Bounds on the charge gap of a complete bipartite graph of 3 and 4 sites in the Hubbard model

The seven sites have one orbital each, and the 12 bonds are 3–4, 1–4, 1–5, 1–6, 1–7, 2–4, 2–5, 2–6, 2–7, 3–5, 3–6 and 3–7. The Hamiltonian is H = −t Σ hᵢⱼ + U Σ nᵢ↑nᵢ↓, where hᵢⱼ = Σσ (c†ᵢσ cⱼσ + h.c.) hops along a bond. Here t = 1 and U = 4, so energies are in units of t.

E(N) is the lowest energy of this finite lattice model with N electrons and any spin. We bound Δ = E(8) + E(6) − 2E(7).

Bounds are rounded outwards (lower ones down, upper ones up). Differences and percentages come from the printed numbers.

The one-electron levels are ±3.464 and 0 (five times), so seven free electrons leave an open shell, with five in the five orbitals at 0. The graph is bipartite, so particle–hole symmetry gives E(8) = E(6) + 4.

energy | N = 6 | N = 7 | N = 8 | second difference
free electrons | −6.928 | −6.928 | −6.928 | 0.000
least interaction energy | 0 | 0 | 4 | 4
best determinant found (upper bounds) | −4.698 | −4.164 | −0.698 | 2.932
Lanczos vector (upper bounds) | −4.963 | −4.380 | −0.963 | 2.834

The Lanczos vectors have spins 1, 1/2 and 1. To prove Δ > 0, lower bounds on E(6) and E(8) must add up to more than 2×(−4.380) = −8.760. For each N we minimize ⟨H⟩ over moments for which ⟨A†B⟩ is a positive semidefinite matrix and ⟨A†(Σnᵢ − N)⟩ = 0, averaging over the 144 permutations of the sites that preserve H, and verify the dual solution in interval arithmetic. For N = 7 every multiplet has a member with total Sᶻ = ½, so that is fixed too. Rung 0 draws A and B from 1, cᵢσ, nᵢ, nᵢ↑nᵢ↓, cᵢ↑cᵢ↓ and the spins Sᵢ, and each later rung adds a family, all together with adjoints, spin-rotated images and i ↔ j.

rung | added | most moments | seconds | E(6) ≥ | E(7) ≥ | E(8) ≥ | Δ ≥ | Δ ≤
0 | – | 26 | 0.1 | −6.929 | −6.929 | −2.929 | −1.098 | 7.932
1 | nᵢ↓cᵢ↑ on the 7 sites | 33 | 0.2 | −6.214 | −5.171 | −2.214 | 0.332 | 4.416
2 | Sᶻᵢcⱼ↑ + S⁻ᵢcⱼ↓ on the 12 bonds | 52 | 0.2 | −5.577 | −4.520 | −1.577 | 1.606 | 3.114
3 | Sᶻᵢcₖ↑ + S⁻ᵢcₖ↓ on the 9 pairs i, k two bonds apart | 74 | 0.3 | −5.260 | −4.406 | −1.260 | 2.240 | 2.886
4 | nᵢcⱼ↑ on the 12 bonds | 99 | 0.4 | −5.239 | −4.405 | −1.239 | 2.282 | 2.884
5 | c†ⱼ↓cᵢ↑cᵢ↓ on the 12 bonds | 126 | 0.4 | −5.237 | −4.403 | −1.237 | 2.286 | 2.880
6 | c†c and cc on all 21 pairs (the D, Q and G conditions) | 141 | 1.0 | −5.159 | −4.382 | −1.159 | 2.442 | 2.838

Rung 1 is the first to prove Δ > 0. By the last, seven electrons are favoured over both 6 and 8 for every chemical potential between −4.380 + 5.159 = 0.779 and −1.159 + 4.380 = 3.221. Rung 3 shows that the determinants' 2.932 is too high. The last brackets on the three energies are 0.196, 0.002 and 0.196 wide, which makes that on Δ 0.396 wide, or 14% of the trial states' |Δ|.

Rung 6 gives these bounds when it is told less about the sector.

rung 6 with | E(6) ≥ | E(7) ≥ | E(8) ≥ | Δ ≥ | Δ ≤
no condition on Sᶻ | −5.159 | −4.384 | −1.159 | 2.442 | 2.842
only ⟨Σnᵢ⟩ = N | −5.164 | −4.385 | −1.164 | 2.432 | 2.844

These are some of the last rung's uncertified moments, with the symmetry-averaged trial states' in brackets.

moment | N = 6 | N = 7 | N = 8
⟨n₁⟩ | 0.839 (0.712) | 1.000 (1.000) | 1.161 (1.288)
⟨n₄⟩ | 0.871 (0.966) | 1.000 (1.000) | 1.129 (1.034)
Σ⟨nᵢ↑nᵢ↓⟩ | 0.249 (0.335) | 0.458 (0.459) | 1.249 (1.335)

Around other electron numbers, rung 6 gives:

N | E(N) ≥ | E(N) ≤ | Δ ≥ | trial Δ | Δ ≤
3 | −6.247 | −6.246 | – | – | –
4 | −6.007 | −6.005 | 0.144 | 0.176 | 0.180
5 | −5.619 | −5.588 | 0.010 | 0.208 | 0.270
6 | −5.159 | −4.963 | −0.075 | −0.042 | 0.350
7 | −4.382 | −4.380 | 2.442 | 2.834 | 2.838
8 | −1.159 | −0.963 | −0.075 | −0.042 | 0.350
9 | 2.381 | 2.412 | 0.010 | 0.208 | 0.270
10 | 5.993 | 5.995 | 0.144 | 0.176 | 0.180
11 | 9.753 | 9.754 | – | – | –